Casimir bounds for Mn₇Ni as a centred wheel with 7 spokes

Sites 1…7 are Mn²⁺ (s = 5/2); site 8 is Ni²⁺ (s = 1). H = Σ J Sᵢ·Sⱼ over 14 bonds (model values, cm⁻¹):
J = 2 on 1–2, 1–7, 1–8, 2–3, 2–8, 3–4, 3–8, 4–5, 4–8, 5–6, 5–8, 6–7, 6–8, 7–8
Bound E₀, the lowest of its 839,808 energies, by splitting H into solvable pieces.

Bounds are rounded outwards (lower ones down, upper ones up). Gaps, the slack and its shares come from the printed numbers.

If H is a sum of pieces, E₀ is at least the sum of their lowest eigenvalues. S(A) sums the spins on the sites A, so S(A)² = Σ s(s+1) + 2Σ Sᵢ·Sⱼ. Two such spins of sizes a and b, coupled to c (written a ⊗ b → c), have S(A)·S(B) = [c(c+1) − a(a+1) − b(b+1)]/2. Images are under the 14 symmetries generated by (2 7)(3 6)(4 5) and (1 2 3 4 5 6 7).

Minimizing each bond, E₀ ≥ −7×2×(5/2)×(5/2 + 1) − 7×2×1×(5/2 + 1) = −171.5. That would need S₈·S(1…7) = −7×3.5 = −24.5, below its minimum −18.5.

A star is a site with some of its neighbours. A linear program shares the couplings among stars:
  S₈·S(1…7) ≥ −1×(35/2 + 1) = −18.5
  S₁·S(2,7,8) ≥ −(5/2)×(6 + 1) = −17.5 [7 images]
Pairs in several pieces get their full J: 2×1 = 2 on 1–2, 1–8 (and pairs equivalent by symmetry). So E₀ ≥ −18.5 − 7×17.5 = −141. No weights do better: ⟨Sᵢ·Sⱼ⟩ = −52/7 on 1–2, 1–7, 2–3, 3–4, 4–5, 5–6, 6–7; −37/14 on 1–8, 2–8, 3–8, 4–8, 5–8, 6–8, 7–8 obeys all such inequalities at this energy. But it makes S(1,2,8)² = 19.5 + 2×(−52/7 − 2×37/14) = −83/14, below its minimum 0.

Adding triangles:
  0.5 S₁·S(2,7) ≥ −0.5×(5/2)×(5 + 1) = −7.5; likewise S₂·S(1,3), S₃·S(2,4), S₄·S(3,5), S₅·S(4,6), S₆·S(5,7) and S₇·S(1,6)
  0.5 S(1,2,8)² ≥ 0; likewise S(1,7,8)², S(2,3,8)², S(3,4,8)², S(4,5,8)², S(5,6,8)² and S(6,7,8)²
Pairs in several pieces get their full J: 1 + 2×0.5 = 2 on 1–2; 2×1 = 2 on 1–8 (and pairs equivalent by symmetry). Subtract the squares' s(s+1) terms, 7×8.75 + 3.5×2 = 68.25. So E₀ ≥ −7×7.5 − 68.25 = −120.75. Bicliques such as S(1,3)·S(2,8) gain nothing.

S(A)², S(B)² and S(A)·S(B) commute, so mixed pieces are solvable too, bonded or not:
  0.04 S₈·S(1…7) + 0.01 S(1…7)² is least at 1 ⊗ 3/2 → 1/2: 0.04×(−2.5) + 0.01×3.75 = −0.0625
  −0.12 S₁·S(3,4,5,6,8) + 0.05 S(3,4,5,6,8)² is least at 5/2 ⊗ 3 → 11/2: −0.12×7.5 + 0.05×12 = −0.3 [7 images]
  0.84 S₁·S(2,7,8) + 0.21 S(2,7,8)² is least at 5/2 ⊗ 5 → 5/2: 0.84×(−15) + 0.21×30 = −6.3 [7 images]
  −0.2 S₁·S(3,6) + 0.06 S(3,6)² is least at 5/2 ⊗ 4 → 13/2: −0.2×10 + 0.06×20 = −0.8 [7 images]
Pairs in several pieces get their full J: 2×0.84 + 3×0.1 + 0.02 = 2 on 1–2; 0.42 + 2×0.1 + 0.02 − 2×0.12 − 2×0.2 = 0 on 1–3; 0.12 + 0.1 + 0.02 − 2×0.12 = 0 on 1–4; 0.84 + 2×0.42 + 4×0.1 + 0.04 − 0.12 = 2 on 1–8 (and pairs equivalent by symmetry). Subtract the squares' s(s+1) terms, 1.82×2 + 5.25×8.75 = 49.5775. So E₀ ≥ −0.0625 − 7×0.3 − 7×6.3 − 7×0.8 − 49.5775 = −101.44.

Any state's mean energy bounds E₀ from above. A collinear state with 2, 3, 5, 7 down frustrates 1–8, 2–3, 4–8, 6–8 and gives −6×12.5 − 4×5 + 3×5 + 12.5 = −67.5. In a coupled state Sᵢ acts as gᵢS(A) (projection theorem), with g = 1 at first. Joining A to B adds the energy K times the product S(A)·S(B), where K = Σ J gᵢgⱼ over the bonds between them:
  Align S(3,8) to 7/2: g = 2/7 for s = 1 and 5/7 for s = 5/2, inner bonds 2×2.5 = 5.
  S(3,8) with S₄, 7/2 ⊗ 5/2 → 1: product (2 − 15.75 − 8.75)/2 = −11.25, K = 2×(5/7) + 2×(2/7) = 2, energy −22.5; g scales by (15.75 − 11.25)/2 = 9/4 and −5/4.
  S₂ with S(3,4,8), 5/2 ⊗ 1 → 3/2: product (3.75 − 8.75 − 2)/2 = −3.5, K = 2×(45/28) + 2×(9/14) = 4.5, energy −15.75; g scales by (8.75 − 3.5)/3.75 = 7/5 and −2/5.
  S₁ with S(2,3,4,8), 5/2 ⊗ 3/2 → 1: product (2 − 8.75 − 3.75)/2 = −5.25, K = 2×(7/5) + 2×(−9/35) = 16/7, energy −12; g scales by (8.75 − 5.25)/2 = 7/4 and −3/4.
  S(1,2,3,4,8) with S₇, 1 ⊗ 5/2 → 3/2: product (3.75 − 2 − 8.75)/2 = −3.5, K = 2×(7/4) + 2×(27/140) = 136/35, energy −13.6; g scales by (2 − 3.5)/3.75 = −2/5 and 7/5.
  S(1,2,3,4,7,8) with S₅, 3/2 ⊗ 5/2 → 4: product (20 − 3.75 − 8.75)/2 = 3.75, K = 2×(3/20) + 2×(−27/350) = 51/350, energy 153/280; g scales by (3.75 + 3.75)/20 = 3/8 and 5/8.
  S(1…5,7,8) with S₆, 4 ⊗ 5/2 → 3/2: product (3.75 − 20 − 8.75)/2 = −12.5, K = 2×(5/8) + 2×(21/40) + 2×(−81/2800) = 3139/1400, energy −3139/112.
So E₀ ≤ 5 − 22.5 − 15.75 − 12 − 13.6 + 153/280 − 3139/112 = −9669/112, with S = 3/2.

method | certified E₀ | relative gap to −97.006
14 bonds | ≥ −171.500 | 77%
+ 148 stars | ≥ −141.000 | 45%
+ 7 triangles | ≥ −120.750 | 24%
+ 7 bicliques | ≥ −120.750 | 24%
22 pieces as above | ≥ −101.440 | 4.6%
best mixed pieces found (0.1 s) | ≥ −101.345 | 4.5%
SDP, ⟨O†O⟩ ≥ 0 for O linear in the spins (4 moments, <0.1 s) | ≥ −114.052 | 18%
SDP, O quadratic (44 moments, <0.1 s) | ≥ −98.365 | 1.4%
collinear | ≤ −67.500 | 30%
coupled | ≤ −86.330 | 11%
matrix-product state (80 multiplets kept, S = 1/2, 2 s) | ≤ −97.006 | 0

Uncertified ⟨Sᵢ·Sⱼ⟩, averaged over images, in the matrix-product state (coupled state in brackets): −6.57 (−5.85) on 1–2, −0.36 (−0.32) on 1–8. The last split's slack, −97.006 + 101.44 = 4.434, divides among its pieces by how far their means in that state (from unrounded correlations) exceed their minima:
piece | mean | minimum | share with images
0.84 S₁·S(2,7,8) + 0.21 S(2,7,8)² | −5.977 | −6.3 | 51%
−0.2 S₁·S(3,6) + 0.06 S(3,6)² | −0.597 | −0.8 | 32%
−0.12 S₁·S(3,4,5,6,8) + 0.05 S(3,4,5,6,8)² | −0.193 | −0.3 | 17%
0.04 S₈·S(1…7) + 0.01 S(1…7)² | −0.0625 | −0.0625 | 0%